Gap of a valence-bond solid of spin 2

An infinite chain repeats the sites A, B, C, of spins 2, 2, 2. H = Σhᵢ has P(3) + P(4) on AB, P(3) + P(4) on BC and P(3) + 2P(4) on CA, where P(J) projects two neighbours on total spin J. Bound the bulk gap Δ.

All bounds are rounded outwards (lower ones down, upper ones up). The percentage width comes from the printed bounds, as does the percentage after “at least”, which is rounded down.

The ground state Ω has n = 2, 2, 2 spin-½ singlets on AB, BC, CA, which caps J at 2, 2, 2, and is unique by the AKLT argument. With x = Sᵢ·Sᵢ₊₁:
AB, BC: J = 0, 1, 2, 3, 4 has x = −6, −5, −3, 0, 4, so h = −(x + 6)(x + 5)(x + 3)(3x − 14)/1260
CA: J = 0, 1, 2, 3, 4 has x = −6, −5, −3, 0, 4, so h = −(x + 6)(x + 5)(x + 3)(5x − 28)/2520

Upper bounds. The single mode ΣuᵢSᵢᶻΩ is orthogonal to Ω. Sᵢᶻ raises a bond's total spin J by at most 1, so the bond costs K|uᵢ − uᵢ₊₁|², with K the product of the top J's probability, the mean squared matrix element and the first penalty. Correlations are ⟨SᵢᶻSⱼᶻ⟩ = (Sᵢ+1)(Sⱼ+1)/3 times −n/(n+2) for each bond between.
bond | J: probability | squared element | K | −n/(n+2)
AB | 0: 1/5, 1: 9/20, 2: 7/20 | 2 → 3: 4/5 | 7/25 | −1/2
BC | 0: 1/5, 1: 9/20, 2: 7/20 | 2 → 3: 4/5 | 7/25 | −1/2
CA | 0: 1/5, 1: 9/20, 2: 7/20 | 2 → 3: 4/5 | 7/25 | −1/2
For uᵢ = (−1)ⁱ a cell has energy 84/25 and squared norm 24, so Δ ≤ 7/50. Optimizing a plane wave that alters Ω's matrix-product tensors on 1, 2, 3 sites (18, 84, 366 parameters, 0.6 s) gives Δ ≤ 7/50, 0.111, 0.108 at a phase per cell of π. On 2 sites, waves with Sᶻ = 0, 1, 2 give 0.111, 0.111, 0.296.

On three sites the penalized spins of the two bonds overlap by 6j symbols. The lowest sectors of h₁ + h₂ with several states in which both bonds can be penalized:
sites | total spin | bond spins | overlaps | least nonzero level
ABC | 1 | 3 × 3 | [[1/5]] | 4/5
ABC | 2 | 3,4 × 3,4 | [[1/2,3√7/70], [3√7/70,1/70]] | (175E² − 260E + 84)(175E² − 440E + 264) = 0, E = (26 − 2√22)/35
ABC | 3 | 3,4 × 3,4 | [[7/10,√21/14], [√21/14,1/14]] | (35E² − 43E + 6)(35E² − 97E + 60) = 0, E = (43 − √1009)/70
ABC | 4 | 3,4 × 3,4 | [[1/2,√77/14], [√77/14,3/14]] | 5/7
BCA | 1 | 3 × 3 | [[1/5]] | 4/5
BCA | 2 | 3,4 × 3,4 | [[1/2,3√7/70], [3√7/70,1/70]] | 30625E⁴ − 153125E³ + 266775E² − 188625E + 44352 = 0, E = 0.4787
BCA | 3 | 3,4 × 3,4 | [[7/10,√21/14], [√21/14,1/14]] | 2450E⁴ − 12250E³ + 20037E² − 11661E + 1440 = 0, E = 0.1664
BCA | 4 | 3,4 × 3,4 | [[1/2,√77/14], [√77/14,3/14]] | 98E³ − 490E² + 733E − 325 = 0, E = 0.8152
CAB has the same least levels as BCA.
Over all sectors, listed or not, the nonzero levels are at least 0.1605 on ABC; 0.1663 on BCA and CAB. As H² ≥ Σ(hᵢ + hᵢ₊₁)² − Σhᵢ², and h² is at most its largest weight times h, H² ≥ γH holds with γ, set by CA, equal to 0.1663 + 0.1663 − 2, which is not positive.

Lower bounds. Let εₘ be the least nonzero level of m consecutive terms with open ends. Terms more than 1 apart commute, so their products are ≥ 0, and ‖h‖ ≤ 2. Squaring the block and adding its translates, as Knabe did, then gives Δ ≥ (mεₘ − 2)/(m − 1), which no length below makes positive. More flexibly, a semidefinite program makes Σᵢⱼhᵢhⱼ/(m − |i − j|) − γΣhᵢ/m + Y⊗1 − 1⊗Y ≥ 0 on the block, where Y acts on the excited states of m − 1 terms, within each total spin. Over all translates Y cancels and only distant products are missing, so H² ≥ γH and Δ ≥ γ.
m | largest matrix | εₘ ≥ | its total spin and sites | unknowns in Y | γ | seconds
2 | 5 | 0.1605 | 3, ABC | 6 | fails (≈ −0.70) | 0.05
3 | 17 | 0.1518 | 1, ABCA | 99 | fails (≈ −0.020) | 0.2
4 | 70 | 0.1359 | 3, ABCAB | 1656 | 0.0972 | 3
5 | 295 | 0.1360 | 2, ABCABC | – | not run | 0.7

What mattered at m = 4. Each version of that inequality is limited by a worst block state (uncertified), whose products at distance 0, 1, … add up to about the best γ, in units of its energy. With Y = 0 it has 17, 33, 33, 17% of its energy on successive terms, whereas Y forces equal shares, on average over where the block starts.
version | % of its energy in the leading parts of h | products by distance | γ
Y = 0 | CA(3): 32, AB(3): 30, BC(3): 30, AB(4): 3, the rest: 5 | 1.018, −1.266, 0.150, 0.003 | none
no products beyond distance 1 | CA(3): 30, AB(3): 29, BC(3): 29, AB(4): 4, the rest: 8 | 1.035, −1.250 | none
full | CA(3): 32, AB(3): 31, BC(3): 31, AB(4): 2, the rest: 4 | 1.0159, −1.0778, 0.1546, 0.0045 | 0.0972

So 0.0972 ≤ Δ ≤ 0.108, a width of 10% of the upper bound. The bound from the best explicit u above is too high by at least 29%.